Boundary terms in a cluster bound for the Hubbard model of poly(butadiynylene 1,4-fulvenylene)

An infinite chain of C10H4 units is modelled by one π orbital on each of the sites A, B, C, D, E, F, G, L, M, O (carbon). Each cell's bonds, with the far end's cell offset in brackets, are of seven types:
  α: A–B, C–D, with t = 3
  β: E–F, G–L, with t = 2.6
  γ: M–O, with t = 2.6
  δ: B–C, with t = 2.2
  ζ: D–E, L–A(1), with t = 2.2
  θ: E–M, L–M, with t = 2.2
  ι: F–G, with t = 2.2
Coordination numbers are 2 for A, B, C, D, F and G, 3 for E, L and M, and 1 for O.

  H = −Σ_bonds t T_ij + Σ_sites (U/2) q_i²,

with T_ij = Σ_σ (c†_iσ c_jσ + h.c.) and q_i = n_i − 1. Here U = 5. Energies are in eV. There are n = 19/20 electrons per site, or 19/2 per cell (the neutral chain has 10 per cell, so it is doped), and e is the ground-state energy per site.

Take the clusters I = C0 D0 E0 F0 G0 M0 and II = B0 C0 D0 E0 M0 O0, with sites numbered 1 to 6 in that order. Sites are named by position, so B1 is site B of cell 1. Which equalities between the means of equivalent operators raise their lower bound on e most, once the weights of H's own terms are optimized?

Bounds are rounded outwards (lower ones down, upper ones up). Gaps and percentages come from the printed numbers.

Averaging a ground state over the lattice's symmetries keeps its energy and gives equivalent terms equal means. The equivalent sites are A ~ D, B ~ C, E ~ L and F ~ G. So if a cluster operator h has the same total coefficient, for each type of term, as one cell of H − μ Σ q_i, then 10e + 0.5μ = ⟨h⟩, which is at least the lowest level λ of h over all sectors of particle number and Sᶻ. Each bound has its own best μ, and a cluster's means refer to a mixture of the lowest states of h with the right density. Cluster I has the bonds α 12, β 34, ζ 23, θ 36, ι 45. Cluster II has the bonds α 23, γ 56, δ 12, ζ 34, θ 45. Equal weights on all their symmetric copies give
  h on I = −3 T_12 − 5.2 T_34 − 2.2(T_23 + T_36 + T_45) + 2.5(q_2² + q_3² + q_4² + q_5²) + (5/3) q_1² + 1.25 q_6² − μ[(q_2 + q_3 + q_4 + q_5) + (2/3) q_1 + 0.5 q_6],
  h on II = −3 T_23 − 2.6 T_56 − 2.2(T_12 + T_34 + T_45) + 2.5(q_3² + q_4² + q_6²) + (5/3)(q_1² + q_2²) + 1.25 q_5² − μ[(q_3 + q_4 + q_6) + (2/3)(q_1 + q_2) + 0.5 q_5],
and, adding the two λ, e ≥ −2.6158 at μ ≈ −1.48. The largest sector has 400 states. Some of the means that should agree are (uncertified)
  q_2² in I 0.355, q_3² in II 0.383;
  q_1² in I 0.346, q_1² in II 0.333, q_2² in II 0.406;
  q_3² in I 0.417, q_4² in II 0.361;
  q_4² in I 0.401, q_5² in I 0.201;
  q_6² in I 0.236, q_5² in II 0.396;
  T_12 in I 1.830, T_23 in II 1.248;
  T_23 in I 0.498, T_34 in II 1.187;
  T_36 in I 1.060, T_45 in II 0.968;
  q_2 in I −0.038, q_3 in II −0.096;
  q_1 in I 0.038, q_1 in II −0.105, q_2 in II −0.041;
  q_3 in I −0.022, q_4 in II −0.136;
  q_4 in I −0.014, q_5 in I −0.040;
  q_6 in I 0.076, q_5 in II 0.016.
The optimized weights, at μ = −1.17, round to
  h on I = −1.28 T_12 − 5.2 T_34 − 2.97 T_23 − 2.38 T_36 − 2.2 T_45 + 1.85 q_2² + 0.43 q_1² + 4.33 q_3² + 4.29 q_4² + 0.71 q_5² + 0.54 q_6² + 0.97 q_2 + 0.65 q_1 + 1.89 q_3 + 1.59 q_4 + 0.75 q_5 + 0.54 q_6.
  h on II = −4.72 T_23 − 2.6 T_56 − 2.2 T_12 − 1.43 T_34 − 2.02 T_45 + 3.15 q_3² + 0.42 q_1² + 4.15 q_2² + 0.67 q_4² + 1.96 q_5² + 2.5 q_6² + 1.37 q_3 + 0.34 q_1 + 1.35 q_2 + 0.45 q_4 + 0.63 q_5 + 1.17 q_6.
With 0, 1, 2, … electrons the lowest levels are about 5.76, −3.18, −9.64, −11.32, −12.33, −12.627, −12.627, −11.21, −9.55, −6.81, −3.18, 6.29, 18.54 on I; 7.54, 0.0004, −5.16, −9.41, −12.49, −12.847, −12.848, −11.73, −10.19, −5.53, 0.55, 8.01, 18.16 on II. The proved minima give e ≥ [−12.6274 − 12.8479 + 1.17 × 0.5]/10 ≥ −2.4891. A separate certificate, not shown, has less rounded coefficients, and its own minima over all particle numbers give −2.4890.

Upper bounds come from trial states. Uncorrelated sites, filled at random so as to minimize just the on-site terms, have energy 0.125. A Hartree–Fock state with no appreciable local spins and about equal densities on equivalent sites gives e ≤ −2.0072. Matrix-product states of bond dimension 16, 40 and 100 give e ≤ −2.1350, −2.1737 and −2.1810. A gap is the distance from a lower bound to −2.1810, relative to the energy 0.125 + 2.1810 = 2.3060 gained over the uncorrelated sites.

If operators O₁ and O₂ are equivalent in the lattice, a multiple of O₁ − O₂ may be added to h, and the best one forces ⟨O₁⟩ = ⟨O₂⟩. We write S_i for the spin at i, X_ij = Σ_σ (c†_iσ c_jσ + h.c.)(n_i,−σ − ½), Y_ij = Σ_σ (c†_iσ c_jσ + h.c.)(n_i,−σ − n_j,−σ)² and S_ij = ½ c†_i σ c_j + h.c. (σ being the Pauli matrices). For the five types of operator whose means disagree most, among simple ones on up to three orbitals, imposing just the most violated relation gives
  T_46 in I − T_56 in I, with mean 1.147: e ≥ −2.4188;
  Y_46 in I − Y_56 in I, with mean 0.750: e ≥ −2.4411;
  T_25 in II − T_16 in I, with mean 0.596: e ≥ −2.4661;
  q_5² T_46 in I − q_4² T_56 in I, with mean 0.418: e ≥ −2.4484;
  Y_25 in II − Y_16 in I, with mean 0.359: e ≥ −2.4749.
Each step below makes such trials and keeps the best, reoptimizing all coefficients. An arrow is a translation, and ~ another symmetry.
step | O₁ | O₂ | their sites | ⟨O₁⟩, ⟨O₂⟩ before | both after | lower bound | its rise as a share of the starting gap
1 | T_46 in I | T_56 in I | F0 M0 ~ G0 M0 | 0.077, −1.070 | −0.168 | −2.4188 | 23%
2 | T_25 in II | T_16 in I | C0 M0 → C0 M0 | −0.125, −0.725 | −0.196 | −2.4039 | 4.8%
3 | S_4·S_6 in I | S_5·S_6 in I | F0 M0 ~ G0 M0 | 0.061, −0.212 | 0.031 | −2.3992 | 1.5%
4 | X_64 in I | X_65 in I | M0 F0 ~ M0 G0 | 0.103, −0.050 | 0.077 | −2.3974 | 0.6%
5 | q_3² T_26 in I | q_4² T_35 in II | E0 D0 M0 → E0 D0 M0 | 0.063, −0.009 | 0.027 | −2.3959 | 0.5%
6 | S_4·S_35 in II | S_3·S_26 in I | E0 D0 M0 → E0 D0 M0 | −0.152, −0.200 | −0.183 | −2.3942 | 0.6%
7 | X_62 in I | X_53 in II | M0 D0 → M0 D0 | 0.056, 0.019 | 0.029 | −2.3937 | 0.2%
8 | X_31 in I | X_42 in II | E0 C0 → E0 C0 | 0.024, −0.010 | 0.015 | −2.3930 | 0.2%
9 | T_13 in I | T_24 in II | C0 E0 → C0 E0 | 0.119, 0.071 | 0.097 | −2.3922 | 0.3%
10 | S_5·S_24 in II | S_6·S_13 in I | M0 C0 E0 → M0 C0 E0 | 0.045, 0.015 | 0.035 | −2.3917 | 0.2%
11 | T_26 in I | T_35 in II | D0 M0 → D0 M0 | 0.050, 0.002 | 0.018 | −2.3912 | 0.2%
12 | X_43 in II | X_32 in I | E0 D0 → E0 D0 | 0.003, −0.027 | −0.023 | −2.3908 | 0.1%
13 | X_12 in II | X_21 in II | B0 C0 ~ C0 B0 | −0.010, −0.042 | −0.027 | −2.3903 | 0.2%
14 | X_13 in I | X_24 in II | C0 E0 → C0 E0 | −0.001, −0.030 | −0.018 | −2.3896 | 0.2%
15 | q_2 q_5 in II | q_1 q_6 in I | C0 M0 → C0 M0 | −0.004, −0.038 | −0.007 | −2.3892 | 0.1%

Optimizing the weights of H's terms imposes 15 relations and gives −2.4890. Whole families, with P_ij = c†_i↑ c†_i↓ c_j↓ c_j↑ + h.c. and R_kij = c†_k↑ c†_k↓ (c_i↓ c_j↑ + c_j↓ c_i↑) + h.c., add to that:
family | more relations | lower bound | share of that gap closed
+ T_ij | 4 | −2.4020 | 28%
+ S_k·S_ij | 13 | −2.4229 | 21%
+ Y_ij | 7 | −2.4269 | 20%
+ q_k² T_ij | 13 | −2.4319 | 19%
+ R_kij | 13 | −2.4405 | 16%
+ S_i·S_j | 7 | −2.4565 | 11%
+ q_k T_ij | 13 | −2.4606 | 9.2%
+ P_ij | 7 | −2.4711 | 5.8%
+ q_k² S_i·S_j | 13 | −2.4728 | 5.3%
+ q_i q_j | 7 | −2.4822 | 2.2%
+ X_ij | 16 | −2.4864 | 0.8%
+ q_k S_i·S_j | 13 | −2.4870 | 0.6%
+ q_i² q_j² | 7 | −2.4872 | 0.6%
+ q_i q_j² | 16 | −2.4876 | 0.5%
+ q_k q_i q_j | 4 | −2.4889 | 0.03%
+ the families on up to two orbitals together | 71 | −2.3874 | 33%
The first eight families' largest mismatches at the optimized weights are T_46 in I 0.077 against T_56 in I −1.070; S_5·S_46 in I 0.337 against S_4·S_56 in I −0.020; Y_46 in I 0.035 against Y_56 in I −0.715; q_5² T_46 in I 0.015 against q_4² T_56 in I −0.403; R_456 in I 0.017 against R_546 in I −0.292; S_4·S_6 in I 0.034 against S_5·S_6 in I −0.181; q_5 T_46 in I 0.289 against q_4 T_56 in I 0.027; P_56 in I 0.098 against P_46 in I −0.016.
The last row took 8 s from a warm start, and the 15 chosen relations reach 98% of its gain over their starting point.

The gap 0.2064 of the best bound splits among the terms of H by the difference of their uncertified means:
term | coefficient per site | mean in the bound | in the best trial state | part of the gap
q_i² on A and D | 0.5 | 0.37501 | 0.36708 | −0.0040
q_i² on E and L | 0.5 | 0.38844 | 0.37802 | −0.0052
T_ij on α bonds | −0.6 | 1.54695 | 1.52601 | 0.0126
T_ij on β bonds | −0.52 | 1.23940 | 1.32795 | −0.0460
T_ij on γ bonds | −0.26 | 1.62118 | 1.60344 | 0.0046
T_ij on δ bonds | −0.22 | 1.09404 | 0.83335 | 0.0574
T_ij on ζ bonds | −0.44 | 0.92941 | 0.85037 | 0.0348
T_ij on θ bonds | −0.44 | 0.91601 | 0.65453 | 0.1151
T_ij on ι bonds | −0.22 | 1.14171 | 0.97839 | 0.0359
Four smaller terms, not listed, make up 0.0012.

Result: −2.3874 ≤ e ≤ −2.1810 eV, a gap of 9.0%. The lower bound comes from adding the families on up to two orbitals together, by a separate certificate that is not shown. The best mean-field energy found, −2.0072, is too high by 0.1738 to 0.3802.